Casimir bounds for Cu₈ as a triakis tetrahedron

All 8 sites are Cu²⁺ (s = 1/2). H = Σ J Sᵢ·Sⱼ over 18 bonds (model values, cm⁻¹):
J = 100 on the path 1–2–…–8, 1–4, 1–7, 2–4, 2–6, 2–7, 2–8, 3–6, 4–6, 4–7, 5–7, 6–8
Bound E₀, the lowest of its 256 energies, by splitting H into solvable pieces.

Bounds are rounded outwards (lower ones down, upper ones up). Gaps, the slack and its shares come from the printed numbers.

If H is a sum of pieces, E₀ is at least the sum of their lowest eigenvalues. S(A) sums the spins on the sites A, so S(A)² = Σ s(s+1) + 2Σ Sᵢ·Sⱼ. Two such spins of sizes a and b, coupled to c (written a ⊗ b → c), have S(A)·S(B) = [c(c+1) − a(a+1) − b(b+1)]/2. Images are under the 24 symmetries generated by (3 8)(4 7), (2 4)(5 8) and (1 3)(6 7).

Minimizing each bond, E₀ ≥ −18×100×(1/2)×(1/2 + 1) = −1350. That would need S₂·S(1,3,4,6,7,8) = −6×0.75 = −4.5, below its minimum −2.

A star is a site with some of its neighbours. A linear program shares the couplings among stars:
  25 S₂·S(1,3,4,6,7,8) ≥ −25×(1/2)×(3 + 1) = −50; likewise S₄·S(1,2,3,5,6,7), S₆·S(2,3,4,5,7,8) and S₇·S(1,2,4,5,6,8)
  25 S₂·S(1,3,4,8) ≥ −25×(1/2)×(2 + 1) = −37.5 [12 images]
Pairs in several pieces get their full J: 4×25 = 100 on 1–2, 2–4 (and pairs equivalent by symmetry). So E₀ ≥ −4×50 − 12×37.5 = −650. No weights do better: ⟨Sᵢ·Sⱼ⟩ = −5/12 on 1–2, 1–4, 1–7, 2–3, 2–8, 3–4, 3–6, 4–5, 5–6, 5–7, 6–8, 7–8; −0.25 on 2–4, 2–6, 2–7, 4–6, 4–7, 6–7 obeys all such inequalities at this energy. But it makes S(1,2,4,7)² = 3 + 2×(−3×5/12 − 3×0.25) = −1, below its minimum 0.

Adding triangles and tetrahedra:
  25 S(1,2,4)² ≥ 25×(1/2)×(3/2) = 18.75 [12 images]
Pairs in several pieces get their full J: 2×50 = 100 on 1–2, 2–4 (and pairs equivalent by symmetry). Subtract the squares' s(s+1) terms, 900×0.75 = 675. So E₀ ≥ 12×18.75 − 675 = −450. Bicliques such as S(2,4)·S(1,3,6,7) gain nothing.

S(A)², S(B)² and S(A)·S(B) commute, so mixed pieces are solvable too, bonded or not:
  10 S(1…7)² ≥ 10×(1/2)×(3/2) = 7.5; likewise S(1,2,3,4,6,7,8)², S(1,2,4…8)² and S(2…8)²
  30 S₁·S(2,4,7) + 5 S(2,4,7)² is least at 1/2 ⊗ 3/2 → 1: 30×(−1.25) + 5×3.75 = −18.75 [4 images]
  −20 S₁·S(3,6) + 5 S(3,6)² is least at 1/2 ⊗ 1 → 3/2: −20×0.5 + 5×2 = 0 [12 images]
Pairs in several pieces get their full J: 30 + 3×20 + 10 = 100 on 1–2; 2×20 − 2×20 = 0 on 1–3; 3×20 − 3×20 = 0 on 1–6; 4×20 + 2×10 = 100 on 2–4 (and pairs equivalent by symmetry). Subtract the squares' s(s+1) terms, 460×0.75 = 345. So E₀ ≥ 4×7.5 − 4×18.75 − 345 = −390.

Any state's mean energy bounds E₀ from above. A collinear state with 2, 4, 6 down frustrates 1–7, 2–4, 2–6, 4–6, 5–7, 7–8 and gives −12×25 + 6×25 = −150. In a coupled state Sᵢ acts as gᵢS(A) (projection theorem), with g = 1 at first. Joining A to B adds the energy K times the product S(A)·S(B), where K = Σ J gᵢgⱼ over the bonds between them:
  Align S(1,5) to 1: g = 1/2.
  Align S(2,6) to 1: g = 1/2, inner bonds 100×0.25 = 25.
  Align S(3,8) to 1: g = 1/2.
  Align S(4,7) to 1: g = 1/2, inner bonds 100×0.25 = 25.
  S(2,6) with S(3,8), 1 ⊗ 1 → 0: product (0 − 2 − 2)/2 = −2, K = 4×100×(1/2)×(1/2) = 100, energy −200.
  S(1,5) with S(4,7), 1 ⊗ 1 → 0: product (0 − 2 − 2)/2 = −2, K = 4×100×(1/2)×(1/2) = 100, energy −200.
So E₀ ≤ 2×25 − 2×200 = −350, with S = 0.

method | certified E₀ | relative gap to −369.86
18 bonds | ≥ −1350.00 | 265%
+ 244 stars | ≥ −650.00 | 76%
+ 21 triangles and tetrahedra | ≥ −450.00 | 22%
+ 67 bicliques | ≥ −450.00 | 22%
20 pieces as above | ≥ −390.00 | 5.4%
SDP, ⟨O†O⟩ ≥ 0 for O linear in the spins (4 moments, <0.1 s) | ≥ −525.01 | 42%
SDP, O quadratic (20 moments, <0.1 s) | ≥ −372.74 | 0.78%
collinear | ≤ −150.00 | 59%
coupled | ≤ −350.00 | 5.4%
diagonalization (blocks ≤ 28, <0.1 s) | −369.87 to −369.86 | 0

Uncertified ⟨Sᵢ·Sⱼ⟩, averaged over images, in the ground state (coupled state in brackets): −0.365 (−0.333) on 1–2, 0.114 (0.083) on 2–4. The last split's slack, −369.86 + 390 = 20.14, divides among its pieces by how far their means in that state (from unrounded correlations) exceed their minima:
piece | mean | minimum | share with images
−20 S₁·S(3,6) + 5 S(3,6)² | 1.495 | 0 | 89%
30 S₁·S(2,4,7) + 5 S(2,4,7)² | −18.20 | −18.75 | 11%
10 S(1…7)² | 7.5 | 7.5 | 0%

Diagonalization finds S = 0 for the ground state. It puts other total spins, led by 1, above −317.13, so at least 52.73 cm⁻¹ higher.